Effective mass along ∇x from the ground state's density, in a hexagonal lattice with space group P6₃/mmc

In the infinite continuum, H = −∇² + (∇²√ρ)/√ρ has ground state √ρ, where

ρ = 1 − 0.4 C₁ − 0.2 C₂
C₁ = [sin x − sin y − sin(x − y)] sin z
C₂ = cos 2x + cos 2y + cos(2x − 2y)

The coordinates are the phases of the reciprocal basis vectors, in which ∇² = ∂x² + ∂x∂y + ∂y² + 1.5∂z². For small k along ∇x the lowest band is φ|k|². Bound φ = m/m*, which is also a mean-field condensate's superfluid fraction at this density.

Bounds are rounded outwards (lower ones down, upper ones up). Percentages come from the printed numbers.

For periodic u, the state √ρ exp(iκ(x + u)) has energy κ²J, where J = ⟨ρ|∇(x + u)|²⟩ is a mean over the cell. The best u is exact to order κ², so φ = min J. Subdividing the cell proves 0.12 ≤ ρ ≤ 2.34, so φ ≥ 0.12. By Cauchy–Schwarz, any conserved current also gives a lower bound. A uniform one gives φ ≥ 1/⟨1/ρ⟩ ≥ 0.77. At fixed x, ρ averages to 1 − 0.2 cos 2x, so the best u(x) gives the harmonic mean of that, φ ≤ 0.980.

Any u has a residual r = ∇·ρ∇(x + u), and correcting it would lower J by exactly ⟨r (−∇·ρ∇)⁻¹ r⟩. Replacing ρ there by its extremes puts the minimum between J − R/0.12 and J − R/2.34, where R = ⟨r (−∇²)⁻¹ r⟩. These 22 waves are needed, with −∇²f = tf:

wave | t | mean square
f₁ = cos x sin z | 2.5 | 1/4
f₂ = cos y sin z + cos(x − y) sin z | 2.5 | 1/2
f₃ = sin 2x | 4 | 1/2
f₄ = sin 2y + sin(2x − 2y) | 4 | 1
f₅ = sin x | 1 | 1/2
f₆ = sin y + sin(x − y) | 1 | 1
f₇ = sin(2x − y) + sin(x + y) | 3 | 1
f₈ = cos(2x − y) sin z + cos(x + y) sin z | 4.5 | 1/2
f₉ = cos(x − 2y) sin z | 4.5 | 1/4
f₁₀ = sin x cos 2z | 7 | 1/4
f₁₁ = sin y cos 2z + sin(x − y) cos 2z | 7 | 1/2
f₁₂ = cos(3x − y) sin z + cos(2x + y) sin z | 8.5 | 1/2
f₁₃ = cos(3x − 2y) sin z + cos(x + 2y) sin z | 8.5 | 1/2
f₁₄ = cos(2x − 3y) sin z + cos(x − 3y) sin z | 8.5 | 1/2
f₁₅ = sin(2x − y) cos 2z + sin(x + y) cos 2z | 9 | 1/2
f₁₆ = sin 2x cos 2z | 10 | 1/4
f₁₇ = sin 2y cos 2z + sin(2x − 2y) cos 2z | 10 | 1/2
f₁₈ = cos 3x sin z | 10.5 | 1/4
f₁₉ = cos 3y sin z + cos(3x − 3y) sin z | 10.5 | 1/2
f₂₀ = sin(4x − 2y) + sin(2x + 2y) | 12 | 1
f₂₁ = sin 4x | 16 | 1/2
f₂₂ = sin 4y + sin(4x − 4y) | 16 | 1

∇x·∇C₁ = f₁ − 0.5 f₂ and ∇x·∇C₂ = −2 f₃ − f₄. So u = 0 has r = −0.4 f₁ + 0.2 f₂ + 0.4 f₃ + 0.2 f₄ and R = 0.4²×(1/4)/2.5 + 0.2²×(1/2)/2.5 + 0.4²×(1/2)/4 + 0.2²×1/4 ≈ 0.05400, giving 0.550 ≤ φ ≤ 0.977, which gains nothing from below. Next vary u in f₁, f₂, f₃ and f₄.

−∇·(C₁∇f₁) = (1/2) f₃ + (1/8) f₆ − (3/8) f₇ − (7/8) f₁₁ + (9/8) f₁₅ − (5/4) f₁₆
−∇·(C₂∇f₁) = (1/4) f₁ + (3/2) f₉ + (7/4) f₁₃ + (9/4) f₁₈
−∇·(C₁∇f₂) = −(1/2) f₄ − (1/4) f₅ + (1/8) f₆ + (3/8) f₇ + (7/4) f₁₀ − (7/8) f₁₁ − (9/8) f₁₅ + (5/4) f₁₇
−∇·(C₂∇f₂) = (1/4) f₂ + (3/2) f₈ + (7/4) f₁₂ + (7/4) f₁₄ + (9/4) f₁₉
−∇·(C₁∇f₃) = f₁ − (3/2) f₈ + (5/2) f₁₂ − 3 f₁₈
−∇·(C₂∇f₃) = f₄ + 3 f₂₀ + 4 f₂₁
−∇·(C₁∇f₄) = −f₂ + (3/2) f₈ + 3 f₉ − (5/2) f₁₃ − (5/2) f₁₄ + 3 f₁₉
−∇·(C₂∇f₄) = 2 f₃ − f₄ + 3 f₂₀ + 4 f₂₂

With coefficients c₁, c₂, c₃ and c₄, J = 1 + 0.2 c₁ − 0.2 c₂ − 0.4 c₃ − 0.4 c₄ + 0.6125 c₁² − 0.2 c₁c₃ + 1.225 c₂² + 0.4 c₂c₄ + 2 c₃² − 0.4 c₃c₄ + 4.2 c₄². Near its minimum, u = −0.15 f₁ + 0.07 f₂ + 0.1 f₃ + 0.05 f₄ has J ≈ 0.9487 and
r = 0.0075 f₁ + 0.0085 f₂ − 0.01 f₃ − 0.004 f₄ − 0.007 f₅ − 0.004 f₆ + 0.033 f₇ − 0.009 f₈ + 0.015 f₉ + 0.049 f₁₀ + 0.028 f₁₁ + 0.1245 f₁₂ − 0.1025 f₁₃ − 0.0255 f₁₄ − 0.099 f₁₅ + 0.075 f₁₆ + 0.035 f₁₇ − 0.1875 f₁₈ + 0.0915 f₁₉ + 0.09 f₂₀ + 0.08 f₂₁ + 0.04 f₂₂.
Then R ≈ 0.00513 (its largest parts being 18% from f₁₂, 16% from f₁₈ and 13% from f₂₀), so 0.905 ≤ φ ≤ 0.947. The best u has the symmetry of ∇x·∇ρ, and all such waves up to a cutoff give:

symmetrized waves in u | J ≤ | φ ≥ | φ ≤ | width/(1 − φ) | time
8 with t ≤ 4 | 0.949 | 0.911 | 0.947 | 63% | 1 ms
20 with t ≤ 8.5 | 0.947 | 0.922 | 0.946 | 42% | 1 ms
44 with t ≤ 15 | 0.9438 | 0.9382 | 0.9436 | 9.5% | 2 ms
99 with t ≤ 28 | 0.94301 | 0.94221 | 0.94297 | 1.3% | 3 ms
224 with t ≤ 50.5 | 0.942884 | 0.942805 | 0.942880 | 0.13% | 5 ms
494 with t ≤ 90 | 0.9428697 | 0.9428651 | 0.9428694 | 0.0075% | 18 ms

So 1.0605922 ≤ m*/m ≤ 1.0605972. Second order in ρ − 1 gives 1 − 0.05400, which is provably too high, by about 5.5% of 1 − φ. Along ∇z, φ lies in [0.9183, 0.9184], so that direction is heavier.

Changing the modulation gives:

ρ | second order | certified φ
1 − 0.2 C₁ − 0.1 C₂ | 0.9865 | [0.9865, 0.9866]
1 + 0.2 C₁ + 0.1 C₂ | 0.9865 | [0.9856, 0.9857]
1 − 0.2 C₂ | 0.9700 | [0.9670, 0.9671]